Temple and Lehmann bounds for a sum of two powers in the s wave

In the continuum in three dimensions, H = −∇² + V(r) (ħ = 1, mass ½), with V(r) = r² + r^(3/2). Bound the lowest level E with ℓ = 0, using N-term polynomials in r times r e^(−1.5r) or in r² times r e^(−0.7r²) as reduced radial functions. Errors are relative to the kinetic energy.

Bounds are rounded outwards (lower ones down, upper ones up), and Temple's parameter ρ is rounded down. Errors and the gap come from the printed numbers.

Temple's bound, E ≥ ⟨H⟩ − σ²/(ρ − ⟨H⟩) with σ² = ⟨H²⟩ − ⟨H⟩², follows from (H − E)(H − ρ) ≥ 0. It needs a ρ above ⟨H⟩ and no higher than the rest of this sector's spectrum. Interval arithmetic shows V ≥ 62.1312 − 0.00028611/sinh²(0.17r) − 61.945416 sech²(0.17r). That Pöschl–Teller potential, a constant plus α²s(s − 1)/sinh²(αr) − α²b(b + 1) sech²(αr) with α = 0.17, s = 0.99 and b = 45.8, adds −α²(b − s − 2n)² to that constant for n nodes. It therefore has its second level at 62.1312 − (0.17·42.81)² ≈ 9.166, so take ρ = 9.1. For reference, node counting gives 4.15335201 < E < 4.15335202, with a kinetic energy near 1.95. The tables give the N-term Ritz upper bound, that state's variance and Temple bound, and Lehmann's lower bound. Brackets give errors from the middle of the node count's interval.

For u = r e^(−1.5r), Hu/u = 3/r − 2.25 + r^(3/2) + r². ⟨1/r⟩ = 3/2 = 1.5, ⟨r^(3/2)⟩ = 35√3 √π/96 ≈ 1.119264 and ⟨r²⟩ = 4/3 ≈ 1.333333, so ⟨H⟩ ≈ 4.70260. The square is 9/r² − 13.5/r + 5.0625 + 6√r + 6r − 4.5r^(3/2) − 4.5r² + r³ + 2r^(7/2) + r⁴, so ⟨H²⟩ ≈ 40.50 − 20.25 + 5.06 + 5.76 + 6.00 − 5.04 − 6.00 + 2.22 + 6.16 + 4.44 ≈ 38.85 and σ² ≈ 16.74. Temple subtracts 16.74/4.397 ≈ 3.807.
With u normalized and ru added, the matrices of 1, H and H² are S ≈ [[1, 1], [1, 1.33333]], H ≈ [[4.7026, 4.65112], [4.65112, 8.52242]] and G ≈ [[38.8546, 20.3148], [20.3148, 81.2716]]. From the unrounded entries, Ritz's equation is λ² − 16.4709λ + 55.3338 ≈ 0. Lehmann's bound, the best Temple bound in the span, is the root below ρ of det(G − ρH − λ(H − ρS)), here λ² − 50.5804λ + 127.519 ≈ 0.
N | Ritz | its σ² | its Temple bound | Lehmann
1 | 4.71 (29%) | 16.74 | 0.89 (167%) | 0.89 (167%)
2 | 4.71 (29%) | 15.97 | 1.07 (158%) | 2.66 (77%)
3 | 4.297 (7.4%) | 2.68 | 3.73 (22%) | 3.96 (9.9%)
4 | 4.183 (1.5%) | 2.21 | 3.73 (22%) | 4.05 (5.3%)
6 | 4.168 (0.75%) | 0.796 | 4.00 (7.9%) | 4.124 (1.5%)
8 | 4.1546 (0.064%) | 0.209 | 4.112 (2.1%) | 4.1458 (0.39%)
At N = 8 (80 ms), the Ritz state's innermost 1% of probability carries 83% of σ², and its outermost 1% carries 5%.

For u = r e^(−0.7r²), Hu/u = 4.2 + r^(3/2) − 0.96r². ⟨r^(3/2)⟩ ≈ 0.993322172 and ⟨r²⟩ = 15/14 ≈ 1.07142857, so ⟨H⟩ ≈ 4.16475074. The square is 17.64 + 8.4r^(3/2) − 8.064r² + r³ − 1.92r^(7/2) + 0.9216r⁴, so ⟨H²⟩ ≈ 17.640000 + 8.343906 − 8.640000 + 1.362364 − 3.065108 + 1.763265 ≈ 17.404427 and σ² ≈ 0.059278. Temple subtracts 0.059278/4.9352 ≈ 0.012011.
Adding r²u gives S ≈ [[1, 1.07143], [1.07143, 1.91327]], H ≈ [[4.16475, 4.25968], [4.25968, 11.4355]] and G ≈ [[17.4044, 15.959], [15.959, 80.1803]]. From the unrounded entries, Ritz's equation is λ² − 13.427230λ + 38.522305 ≈ 0. Lehmann's is λ² − 15.385930λ + 46.648540 ≈ 0.
N | Ritz | its σ² | its Temple bound | Lehmann
1 | 4.164751 (0.58%) | 0.05927789 | 4.15273 (0.032%) | 4.15273 (0.032%)
2 | 4.15426 (0.047%) | 0.00959 | 4.1523 (0.054%) | 4.15274 (0.031%)
3 | 4.1533742 (0.0011%) | 0.000481 | 4.153276 (0.0039%) | 4.153280 (0.0037%)
4 | 4.1533635 (0.00059%) | 0.000295 | 4.153303 (0.0025%) | 4.153304 (0.0025%)
6 | 4.1533538 (0.000092%) | 0.0000723 | 4.153339 (0.00067%) | 4.153339 (0.00067%)
8 | 4.15335253 (0.000026%) | 0.0000283 | 4.1533468 (0.00027%) | 4.1533468 (0.00027%)
At N = 8 (0.1 s), the Ritz state's innermost 1% of probability carries 36% of σ², and its outermost 1% carries 11%. The node count's ρ = 9.2 would take Lehmann's bound to 4.1533469 (0.00026%).

With ρ = 9.1, the tables give at best 4.1533468 ≤ E ≤ 4.15335253, a gap of 0.00029%.